A quantum dot of twelve unit cubes in three layers

Layer 1:
· · ·
A · ·
B C ·

Layer 2:
D · ·
E F ·
G H I

Layer 3:
J · ·
K L ·
· · ·

Layers are stacked along z, with x to the right and y up the page. Bound the lowest eigenvalue λ of the continuum −∇² in the union of A to L, with ψ = 0 on its surface. How much does λ rise when one cube is removed?

Bounds, including those on each rise, are rounded outwards (lower ones down, upper ones up). Gaps and rises come from the printed bounds.

Enlarging the dot lowers λ, so the enclosing 3×3×3 box gives λ ≥ π²(1/9 + 1/9 + 1/9) ≥ 3.289. The ball of the same volume 12, with a radius just under 1.4203, lies lower too (Faber–Krahn), so λ ≥ π²/1.4203² ≥ 4.892. Along a wall-to-wall chord of length ℓ, the kinetic energy is at least π²/ℓ² per unit probability. Summed over the axis-parallel chords through a point, 1/ℓ² is 1/9 + 1/9 + 1/4 = 17/36 in E and G; 1/9 + 1/4 + 1/4 = 11/18 in H and K; 1/4 + 1/4 + 1/4 = 3/4 in B and F; 1/9 + 1/4 + 1 = 49/36 in A and D; 1/4 + 1/4 + 1 = 3/2 in C, J and L; 1/9 + 1 + 1 = 19/9 in I. So λ ≥ 17π²/36 ≥ 4.660.

A plane section, which costs at least its own lowest level (certified separately), can replace two of the chords. Each cube then pays for its section and for the chord normal to it.

normal | sections and their lower bounds | a cheapest cube | λ ≥
x | ABDEGJK 3.68; CFHL 8.58; I 19.73 | G: 3.68 + π²/9 | 4.77
y | AEFKL, BCGHI 4.69; DJ 12.33 | E: 4.69 + π²/9 | 5.78
z | DEFGHI 4.48; ABC, JKL 9.58 | E: 4.48 + π²/9 | 5.57

The inscribed 1×2×2 box ABEG gives λ ≤ 3π²/2 ≤ 14.81. A better trial state mixes the normalized ground states of four boxes, each extended by zero: u₁ on ABEG (1×2×2, level 14.81), u₂ on DEJK (1×2×2, level 14.81), u₃ on EFGH (2×2×1, level 14.81) and u₄ on EFKL (2×1×2, level 14.81). Where they overlap, (∫uᵢuⱼ, ∫∇uᵢ·∇uⱼ) is (0.101, 0.500) for u₁u₂; (0.360, 2.67) for u₁u₃, u₂u₄ and u₃u₄; (0.114, 0.283) for u₁u₄ and u₂u₃. These are rounded to the safe side, and ψ = 9u₁ + 9u₂ + 10u₃ + 10u₄ has ∫ψ² ≥ 621.002 and ∫|∇ψ|² ≤ 7039.3, so λ ≤ 11.34.

Hersch's method gives each shared face its own number p, and adds p∫ψ² over that face to the energy on one side and −p∫ψ² on the other, which changes nothing in total. Each cube then separates into intervals with these Robin coefficients at their ends (∞ at walls), and λ is at least the lowest cube's level. The table gives each interval's two coefficients and its ground state, with rounded constants and coordinates measured within the cube, and adds up the exact levels, each rounded down.

cube | x ends: ground state | y | z | level ≥
A | (∞, ∞): sin(πx) | (−0.7, ∞): sin(0.921(1−y)) | (∞, −1.7): sinh(1.55z) | 9.86 + 0.84 − 2.42 = 8.28
B | (∞, 0.8): sin(1.96x) | (∞, 0.7): sin(1.92y) | (∞, −0.8): sin(0.759z) | 3.83 + 3.68 + 0.57 = 8.08
C | (−0.8, ∞): sin(0.759(1−x)) | (∞, ∞): sin(πy) | (∞, −1.6): sinh(1.43z) | 0.57 + 9.86 − 2.04 = 8.39
D | (∞, ∞): sin(πx) | (−2.2, ∞): sinh(2.14(1−y)) | (∞, 0.4): sin(1.79z) | 9.86 − 4.58 + 3.20 = 8.48
E | (∞, 0.9): sin(1.99x) | (0.5, 2.2): sin(1.37(1−y) + 0.56) | (1.7, 1.2): cos(1.51z − 0.84) | 3.97 + 1.86 + 2.29 = 8.12
F | (−0.9, ∞): sin(0.542(1−x)) | (0.2, ∞): sin(1.69(1−y)) | (∞, 1.7): sin(2.22z) | 0.29 + 2.85 + 4.94 = 8.08
G | (∞, 0.2): sin(1.69x) | (∞, −0.5): sin(1.17y) | (0.8, ∞): sin(1.96(1−z)) | 2.85 + 1.35 + 3.83 = 8.03
H | (−0.2, 3.4): sin(1.08(1−x) + 0.31) | (∞, −0.2): sin(1.43y) | (1.6, ∞): sin(2.20(1−z)) | 1.16 + 2.05 + 4.83 = 8.04
I | (−3.4, ∞): sinh(3.39(1−x)) | (∞, ∞): sin(πy) | (∞, ∞): sin(πz) | −11.51 + 9.86 + 9.86 = 8.21
J | (∞, ∞): sin(πx) | (−1.9, ∞): sinh(1.80(1−y)) | (−0.4, ∞): sin(1.26(1−z)) | 9.86 − 3.24 + 1.59 = 8.21
K | (∞, 0.7): sin(1.92x) | (∞, 1.9): sin(2.27y) | (−1.2, ∞): sinh(0.790(1−z)) | 3.68 + 5.14 − 0.63 = 8.19
L | (−0.7, ∞): sin(0.921(1−x)) | (∞, ∞): sin(πy) | (−1.7, ∞): sinh(1.55(1−z)) | 0.84 + 9.86 − 2.42 = 8.28

Hence λ ≥ 8.03, set by G, which beats the planes' 5.78. Subdividing tightens this. Each row below uses the optimal p on its grid for the lower bound, and Rayleigh–Ritz with piecewise triquadratic functions for the upper one. Graded parts grow as 1:3:5 from both ends.

parts per side | numbers p | functions | lower | upper | gap/upper | time
1 | 16 | 33 | 8.14 | 9.80 | 17% | 10 ms
2 equal | 208 | 483 | 8.64 | 9.57 | 9.7% | 30 ms
4 equal | 1984 | 4935 | 9.02 | 9.47 | 4.8% | 0.4 s
4 graded | 1984 | 4935 | 9.12 | 9.45 | 3.5% | 0.5 s
6 graded | 7056 | 17963 | 9.26 | 9.43 | 1.8% | 3.6 s

Removing a cube can only raise λ. The same method encloses the new level, here for seven of the cubes, favouring the well-occupied ones, beside the (uncertified) probability that each held before. Rises are measured from [9.26, 9.43].

removed | probability | lower | upper | rise
C | 2.8% | 9.72 | 10.03 | 3.0% to 8.4%
D | 1.8% | 9.54 | 9.84 | 1.1% to 6.3%
E | 31% | 12.86 | 13.18 | 36% to 43%
F | 13% | 11.64 | 11.87 | 23% to 29%
G | 18% | 11.34 | 11.64 | 20% to 26%
H, which cuts off I | 12% | 10.77 | 11.08 | 14% to 20%
K | 6.2% | 9.96 | 10.25 | 5.6% to 11%